Ground state of 26 particles with the Yukawa repulsion exp(−r)/r on an open cylinder

26 identical classical particles lie on the cylinder ρ = 1, 0 ≤ z ≤ 1 (ρ is the distance from the z axis). Each of the 325 pairs adds v = exp(−r)/r, with r the straight-line distance. Enclose the lowest energy E₀ over all configurations.

Bounds are rounded outwards (lower ones down, upper ones up). Gaps come from the printed bounds.

The tangent in r² at r = 1.61 gives v ≥ 0.28617 − 0.062506r² (rounded outwards). All points lie in a ball of squared radius 1.25, so Σ_pairs r² ≤ 845, and E₀ ≥ 40.1. A regular 26-gon at ρ = 1 has the distances 0.241, 0.479, 0.709, 0.929, 1.136, 1.326, 1.497, 1.646, 1.771, 1.87, 1.942, 1.985, 2. Unrounded, they give v = 3.260, 1.295, 0.6938, 0.4247, 0.2826, 0.2002, 0.1495, 0.1172, 0.09610, 0.08241, 0.07386, 0.06917, 0.06767, so E₀ ≤ 176.3.

The best of 600 numerical descents (point group D13d), with its particles grouped by place on the meridian, and with distances and energies from the unrounded positions:
particles | ρ | z | azimuths φ (°) | nearest r | Σv within
13 | 1 | 0 | 0 28 55 83 111 138 166 194 222 249 277 305 332 | 0.479 | 28.447
13 | 1 | 1 | 14 42 69 97 125 152 180 208 235 263 291 318 346 | 0.479 | 28.447
Pairs between rows add 25.062. The total, verified and rounded up, gives E₀ ≤ 81.956.

Let K(x, x′) = Σ_m K_m(s, s′) cos m(φ − φ′), s being the place on the meridian. If each K_m is a positive semidefinite form in a few functions of s, then Σ_ij K, with i = j included, is a sum of squares. Subtracting it and sharing the one-body terms among the pairs gives E₀ ≥ 325 min [v − 2K(x, x′) + W(x) + W(x′)] with W = −K(x, x)/25. With functions adapted to the trial configuration above, a semidefinite program picks K at sampled positions, and the minimum is then bounded rigorously on small cells that cover all positions. Its dual, the relaxed optimum, is a pair distribution that no configuration need have. The table gives its (uncertified) particle count and mean z in zones cut midway between the rows above. Gaps are relative to 26a|v′(a)| = 49.7, with a = 0.479 the median nearest distance.
functions for m = 0, 1, … | relaxed optimum | lower bound | gap | seconds
3 2 2 2 | 13.03 at ≈0, 12.97 at 1 | 66.5 | 31% | 8.2
4 3 3 2 2 2 1 | 13.02 at 0.02, 12.98 at 0.98 | 76.03 | 12% | 8.3
5 4 4 4 4 3 3 2 2 1 | 13.09 at 0.02, 12.91 at 0.99 | 81.022 | 1.9% | 11
7 6 6 5 5 5 5 5 4 4 3 3 2 2 | 13.25 at 0.04, 12.75 at 0.98 | 81.874 | 0.16% | 13
9 8 8 8 7 7 7 7 7 6 6 6 5 5 4 4 3 2 2 | 13.7 at 0.05, 12.3 at 1 | 81.884 | 0.14% | 16

A harmonic costs nothing on a thin ring where its own sum vanishes. On the trial's first row of 13, the unrounded angles give Σ_ij cos m(φ − φ′) = 0, 0, 0, 0, 0, 0, 0, 0, 0, 0, 0, 0, 169, 0 for m = 1 to 14. Of the best kernel's gap of 0.072 (with shares from unrounded values), 11% is the trial's Σ_ij K, led by m = 0 (11%). Passing from sampled positions to whole cells loses 25%, and the rest is pairs above the minimum.

The number n of particles with z < 0.5 is 13 in the trial and 12.39 in the best kernel's relaxed optimum. Adding up the table's zones by their means would give 13.70, but the cut runs through a zone. Once n is fixed, pairs with two, one or no particles there can have separate minima. For n = 13 a new kernel gives 78 × 0.251952 + 169 × 0.251951 + 78 × 0.251955 ≥ 81.884. One more kernel is made for n = 0 to 12 together and one for n = 14 to 26 together (32 s in all), and each n takes the best bound from any kernel, the earlier ones included:
n | E, at least
0 to 10 | 81.972
11 | 81.932
12 | 81.891
13 | 81.884
14 | 81.889
15 | 81.930
16 to 26 | 81.971
Bounds above 81.956 rule out all but n = 11 to 15 for a ground state. In all, 81.884 ≤ E₀ ≤ 81.956, a gap of 0.14% against the tangent's 84%.